Local-energy lower bounds in the triplet M = 0⁻ sector of charges −1, −1, +5 with masses 1, 1, 3 in a plane

Particles 1, 2 and 3 have charges −1, −1, +5 and masses 1, 1, 3, and move in a continuous plane, with 1/r potentials. The first two are identical, with spin ½. With ħ = 1,
H = p₁²/2 + p₂²/2 + p₃²/6 − 5/r₁ − 5/r₂ + 1/r₁₂,
where r₁ and r₂ are measured from particle 3 and p₃ = −p₁ − p₂.
The triplet M = 0⁻ sector has angular momentum 0, odd parity under reflection and antisymmetry in the positions of 1 and 2. It has no s orbitals, so its continuum starts at E∞ = −25/6, the 2p energy of the pair (1, 3), whose reduced mass is 0.75. Bound the bottom E₁ of its spectrum from below without knowing any higher level, with gaps relative to the binding energy B = E∞ − E₁.

Bounds and the final range are rounded outwards (lower ends down, upper ends up). Gaps come from the printed numbers.

Barta's inequality. Every function of the sector is A times a function of r₁, r₂, r₁₂, with A = x₁y₂ − y₁x₂. Take φ = N exp(−S) with N = A, which needn't be normalizable. Writing ψ = φf gives ⟨H⟩ = ∫ |φ|² Σᵢ|∇ᵢf|²/(2mᵢ) + ⟨Hφ/φ⟩, so E₁ is at least the infimum of the local energy Hφ/φ = V + Σᵢ(ΔᵢS − |∇ᵢS|² + 2∇ᵢS·∇ᵢN/N)/(2mᵢ), as the kinetic energy annihilates N. The poles of the potential V cancel if S's slope in each distance is exactly that pair's reduced mass times its attraction, divided by ½ (in a plane) plus the order of N's zero where that pair meets, here 0.75 × 5/1.5 and −0.5 × 1/1.5. That gives S₀ = 2.5r₁ + 2.5r₂ − (1/3)r₁₂ and, with θᵢ the angle at particle i,
Hφ/φ = −76/9 + (5/6) cos θ₁ + (5/6) cos θ₂ − (25/12) cos θ₃.
This is least on a straight line, since a stationary triangle would need all three cosines' coefficients to share a strict sign. With particle 1, 2 or 3 in the middle it is −379/36, −379/36 or −169/36, so E₁ ≥ −379/36. Dropping the repulsion and p₃² gives −100/9, which is worse. From above, 154 Hylleraas terms give E₁ ≤ −7.35300, which sets the scale B ≈ 3.186.

Cubic corrections. Take S = S₀ + P/(ℓ² + r₁² + r₂²) with ℓ = 1, where the cubic P leaves those slopes unchanged wherever two particles meet. Hφ/φ is concave in P, so the best P solves a convex problem. Its terms were dropped one at a time, always the one least missed on a sample of triangles. The table admits them in the reverse order, and gives the best bound so far:
term added | E₁ ≥ | gap/B
r₁₂² | −379/36 | 1.0
(r₁³ + r₂³) | −9.07 | 0.54
(r₁ + r₂)(r₁r₂ − r₁₂²) | −8.66 | 0.41
[r₁r₂(r₁ + r₂ − r₁₂) + r₁₂(r₁² + r₂²)/2] | −8.56 | 0.38
r₁₂³ | −8.163 | 0.25
(r₁² + r₂²) | −8.019 | 0.21
With all the terms, ℓ = 0.2 gives −8.37, ℓ = 0.6 gives −8.134, ℓ = 3 gives −8.164 and ℓ = 7 gives −8.73.

Certificates. Clearing denominators turns Hφ/φ − E into a polynomial of degree 11, and its Bernstein coefficients are checked to be nonnegative on boxes of size and shape that cover all triangles, however large. With P's coefficients rounded, which can cost a little,
P = 0.48r₁₂² − 0.65(r₁³ + r₂³) proves E₁ ≥ −9.08;
P = 0.45r₁₂² − 0.43(r₁³ + r₂³) − 0.096(r₁ + r₂)(r₁r₂ − r₁₂²) proves E₁ ≥ −8.68;
P = 0.36(r₁² + r₂²) + 0.31r₁₂² − 0.64(r₁³ + r₂³) − 0.14r₁₂³ − 0.33(r₁ + r₂)(r₁r₂ − r₁₂²) + 0.33[r₁r₂(r₁ + r₂ − r₁₂) + r₁₂(r₁² + r₂²)/2] proves E₁ ≥ −8.034. On a few triangles, the local energy of S₀ compares as follows with that for the last P, whose three parts use the unrounded slopes:
r₁, r₂, r₁₂ | Hφ/φ for S₀ | S's three slopes | V | terms linear in S | quadratic term | Hφ/φ
0.3, 0.6, 0.3 | −10.53 | 2.51, 2.33, −0.0980 | −21.67 | 23.49 | −9.79 | −7.97
0.3, 0.6, 0.6 | −8.03 | 2.51, 2.33, 0.0750 | −23.33333 | 24.56057 | −8.51449 | −7.28725
0.3, 1.5, 1.2 | −10.53 | 2.51, 1.81, 0.206 | −19.17 | 19.65 | −7.81 | −7.33
0.6, 0.9, 1.2 | −6.62 | 2.35, 2.07, 0.285 | −13.06 | 12.39 | −7.20 | −7.87
0.9, 1.2, 1.5 | −7.28 | 2.23, 1.95, 0.306 | −9.06 | 8.21 | −6.82 | −7.67
1.2, 1.5, 0.3 | −10.53 | 2.29, 2.07, −0.185 | −4.17 | 4.82 | −8.03 | −7.38

What holds the cubic bound down at ℓ = 1. The dual optimum (uncertified) is a distribution over the triangles where Hφ/φ is least, here with r₁ ≤ r₂. Each row merges nearby triangles and shows the heaviest:
weight | r₁, r₂, r₁₂
61% | 0.74, 0.75, 1.17
17% | infinitely large, as 1.00 : 1.00 : ≈ 0 (flat)
12% | ≈ 0, 0.797, 0.797 (flat)
10% | 0.460, 0.538, 0.078 (flat)
< 1% | all others

Higher degrees. Take S = S₀ + P/(ℓ² + r₁² + r₂²)ⁿ, with P of degree 2n + 1 and ℓ from a coarse scan:
n | coefficients | ℓ | E₁ ≥ | gap/B | seconds
1 | 6 | 1 | −8.019 | 0.21 | 0.5
2 | 23 | 1 | −7.4287 | 0.024 | 4
3 | 55 | 0.9 | −7.365 | 0.0038 | 10
4 | 106 | 0.9 | −7.35506 | 6.5e-4 | 50
So −7.35506 ≤ E₁ ≤ −7.35300. The binding energy lies between 3.18633 and 3.18840.